The saturation field of the spin-½ Heisenberg diamond chain with bonds between its nodes

Each cell n ∈ ℤ has spins aₙ, bₙ and cₙ of length ½ (ħ = 1), and

H = H₀ − h Sᶻ_total, with H₀ = Σₙ [−aₙ·bₙ − aₙ·cₙ − bₙ·aₙ₊₁ − cₙ·aₙ₊₁ + 2 bₙ·cₙ + 1.5 aₙ·aₙ₊₁].

Bracket h_sat, the least h at which the polarized state is a ground state.

Bounds and percentage ranges are rounded outwards (lower ends down, upper ends up). Excesses come from the printed numbers.

The polarized state has ⟨H₀⟩ = −4 × 1/4 + 2 × 1/4 + 1.5 × 1/4 = −0.125 per cell. A magnon (one spin lowered by a step) of momentum k costs an eigenvalue of h + T, where the Hermitian matrix T has

T_aa = 0.5 + 1.5 cos k, T_bb = 0, T_cc = 0, T_ab = −0.5 (1 + e^(−ik)), T_ac = −0.5 (1 + e^(−ik)), T_bc = 1.

With u = cos k, det(h + T) = (h − 1)(h² + 1.5uh + 1.5h + 0.5u − 0.5). The largest root in h is the same at every k (a flat band). Below it a magnon lowers the energy, so h_sat ≥ h₁ = 1.

For each spin let ν = ½ − Sᶻ and β = S⁺. Then, summing the quadratic form over sites, H = const + β†(h + T)β + V, with

V = Σₙ [−ν(aₙ)ν(bₙ) − ν(aₙ)ν(cₙ) − ν(bₙ)ν(aₙ₊₁) − ν(cₙ)ν(aₙ₊₁) + 2 ν(bₙ)ν(cₙ) + 1.5 ν(aₙ)ν(aₙ₊₁)].

At h = 1, with |A|² = A†A, β†(h + T)β = Σₙ [(1/4) |a⁺ₙ − 2b⁺ₙ − 2c⁺ₙ + a⁺ₙ₊₁|² + (1/2) |a⁺ₙ + a⁺ₙ₊₁|²]. Magnons attract through ν(aₙ)ν(bₙ), ν(aₙ)ν(cₙ), ν(bₙ)ν(aₙ₊₁) and ν(cₙ)ν(aₙ₊₁), so h₁ might not suffice.

N magnons that change H₀ by E prove h_sat ≥ −E/N. On Bloch sums of the magnon pairs a₁b₁, a₁c₁, b₁a₂ and c₁a₂ with momentum 0, H₀ changes by [[−0.5, 1, 0.75, 0], [1, −0.5, 0, 0.75], [0.75, 0, −0.5, 1], [0, 0.75, 1, −0.5]], with lowest level at most −2.2499, so h_sat ≥ 1.1249, above h₁. Each row below limits the span from the first magnon to the last, in sites ordered a₁, b₁, c₁, a₂, …, which cramps the larger N.

N | greatest span | states | momentum | mean span | h_sat ≥ | above h₁?
2 | 48 | 144 | 0 | 2.0 | 1.3203 | yes
3 | 24 | 828 | 0 | 3.6 | 1.4231 | yes
4 | 16 | 1680 | 0 | 6.3 | 1.3912 | yes
5 | 12 | 1485 | 0 | 9.1 | 1.3410 | yes
6 | 12 | 2376 | π | 9.7 | 1.3886 | yes

The three magnons favour b₁a₂b₂ (16%), b₁a₂c₂ (16%) and c₁a₂b₂ (16%), with the rest spread over other configurations.

From above, H is the sum of the translates of

K = −a₁·b₁ − a₁·c₁ − b₁·a₂ − c₁·a₂ + 2 b₁·c₁ + (3/2) a₁·a₂ − h[(1/2) (aᶻ₁ + aᶻ₂) + bᶻ₁ + cᶻ₁],

whose polarized state lies below all its states with 1, 2, 3 and 4 magnons beyond h ≈ 1.000, 1.667, 0.500 and 0.000, so h_sat ≤ 1.667. Longer runs of sites, and added terms that cancel between translates, give these upper bounds:

best cluster tried of each length | equal shares | best terms added | excess over 1.4231 | time
a₁…a₂ | 1.667 | 1.667 | 17% | 0.03 s
a₁…b₂ | 2.131 | 1.667 | 17% | 0.06 s
a₁…c₂ | 1.667 | 1.667 | 17% | 0.07 s
a₁…a₃ | 1.594 | 1.503 | 5.6% | 0.1 s
a₁…b₃ | 1.926 | 1.501 | 5.5% | 0.3 s
a₁…c₃ | 1.641 | 1.50001 | 5.4% | 0.6 s
a₁…a₄ | 1.549 | 1.447 | 1.7% | 3 s

So 1.4231 ≤ h_sat ≤ 1.447, which exceeds h₁ by 42.3 to 44.7%. The lower bound comes from the row with N = 3 and greatest span 24, and the upper from the row a₁…a₄, by separate certificates that are not printed.

With coupling g on aₙ·aₙ₊₁, and 2, 3 and 4 magnons kept within spans of only 32, 16 and 10 sites, which can understate or hide their binding:

g | h₁ | reached at | from 2 to 4 magnons | best upper bound on a₁…c₃
0.375 | 1 | every k | not needed | 1.0001
0.75 | 1 | every k | 1.0591 (N = 4) | 1.1251
2.25 | 2.5 | k = π | not needed | 2.5001
3 | 4 | k = π | not needed | 4.0001
4.5 | 7 | k = π | not needed | 7.0001